The hyperfine ground state of a copper complex with 20 nuclei

A spin 1/2, S₁, has H = Σ A S₁·I (model values, MHz) with 1 × ⁶³Cu (I = 3/2, A = 24), 1 × ¹H (I = 1/2, A = 15), 2 × ³⁵Cl (I = 3/2, A = 12), 8 × ³¹P (I = 1/2, A = −8) and 8 × ¹H (I = 1/2, A = −10). Bound the lowest energy E₀.

Bounds are rounded outwards (lower ones down, upper ones up), term by term in the sums for δ. Errors come from the printed bounds.

E₀ is at least the sum of the minima of H's parts, and for spins a ≤ b a dot product lies between −a(b+1) and ab. Nucleus by nucleus, E₀ ≥ −24×(1/2)×(3/2 + 1) − 15×(1/2)×(1/2 + 1) − 2×12×(1/2)×(3/2 + 1) − 8×8×(1/2)×(1/2) − 8×10×(1/2)×(1/2) = −107.25.

Call the groups' total spins S₂ to S₆. A star of bonds has no sign problem, so by Perron–Frobenius the ground state has each at its largest size, K = 3/2 for S₂, 1/2 for S₃, 2×3/2 = 3 for S₄, 8×1/2 = 4 for S₅ and 8×1/2 = 4 for S₆. Lieb–Mattis gives its total spin, S = |3/2 + 1/2 + 3 − 4 − 4 − 1/2| = 7/2. The collinear state gives E₀ ≤ −(1/2)×(24×3/2 + 15×1/2 + 12×3 + 8×4 + 10×4) = −75.75, and group by group E₀ ≥ −24×(1/2)×(3/2 + 1) − 15×(1/2)×(1/2 + 1) − 12×(1/2)×(3 + 1) − 8×(1/2)×4 − 10×(1/2)×4 = −101.25.

Slice the couplings into nested layers, each with one coupling to a sum of spins S(…):
  9 S₁·S₂ ≥ −9×(1/2)×(3/2 + 1) = −11.25
  3 S₁·S(2,3) ≥ −3×(1/2)×(2 + 1) = −4.5
  12 S₁·S(2,3,4) ≥ −12×(1/2)×(5 + 1) = −36
  −8 S₁·S₅ ≥ −8×(1/2)×4 = −16
  −10 S₁·S₆ ≥ −10×(1/2)×4 = −20
So E₀ ≥ −87.75.

The negative couplings give at least −36, and the positive ones can be treated better. For spin 1/2 and A > 0 the ground state has every group up and the central spin down, mixed with single flip-flops. Its energy is −ΣAK/2 − δ, where the secular equation reads δ = Σ A²K/(2ΣAK + 2δ − A). Here 2ΣAK = 159 and A²K = 24²×3/2 = 864, 15²×1/2 = 112.5, 12²×3 = 432. The right side falls with δ, so upper and lower bounds alternate, starting from half the largest A:
  δ ≤ 12 gives δ ≥ 864/159 + 112.5/168 + 432/171 ≥ 5.433 + 0.669 + 2.526 = 8.628
  δ ≥ 8.628 gives δ ≤ 864/152.256 + 112.5/161.256 + 432/164.256 ≤ 5.675 + 0.698 + 2.631 = 9.004
  δ ≤ 9.004 gives δ ≥ 864/153.008 + 112.5/162.008 + 432/165.008 ≥ 5.6467 + 0.6944 + 2.618 = 8.9591
  δ ≥ 8.9591 gives δ ≤ 864/152.9182 + 112.5/161.9182 + 432/164.9182 ≤ 5.6501 + 0.6948 + 2.6195 = 8.9644
So E₀ ≥ −36 − (159/4 + 8.9644) = −84.7144.

From above, couple spins of sizes a and b to c (a ⊗ b → c), step by step. In a coupled state Sᵢ acts as gᵢS(X) (projection theorem), with g = 1 at first. Joining X to Y adds the energy G times the product S(X)·S(Y), where G = Σ A gᵢgⱼ over the bonds between them:
  Align S(2,3,4) to 5: g = 1/10 for spin 1/2, 3/10 for spin 3/2 and 3/5 for spin 3.
  Align S(5,6) to 8: g = 1/2.
  S₁ with S(2,3,4), 1/2 ⊗ 5 → 9/2: product (24.75 − 0.75 − 30)/2 = −3, G = 24×(3/10) + 15×(1/10) + 12×(3/5) = 15.9, energy −47.7; g scales by (0.75 − 3)/24.75 = −1/11 and 12/11.
  S(1,2,3,4) with S(5,6), 9/2 ⊗ 8 → 7/2: product (15.75 − 24.75 − 72)/2 = −40.5, G = −8×(−1/11)×(1/2) − 10×(−1/11)×(1/2) = 9/11, energy −729/22.
So E₀ ≤ −47.7 − 729/22 = −4446/55, with S = 7/2.

Diagonalizing 604 states certifies −82.682 ≤ E₀ ≤ −82.681 MHz. Measured from the upper end, and relative to the 6.931 that it gains below the collinear state, the errors are 354% for nuclei, 268% for groups, 73% for layers, 29% for δ and 27% for the coupled state. At total Sᶻ = 7/2, ⟨Sᶻ⟩ ≈ 0.375 for S₁, −1.151 for S₂, −0.387 for S₃, −2.325 for S₄, 3.528 for S₅ and 3.460 for S₆.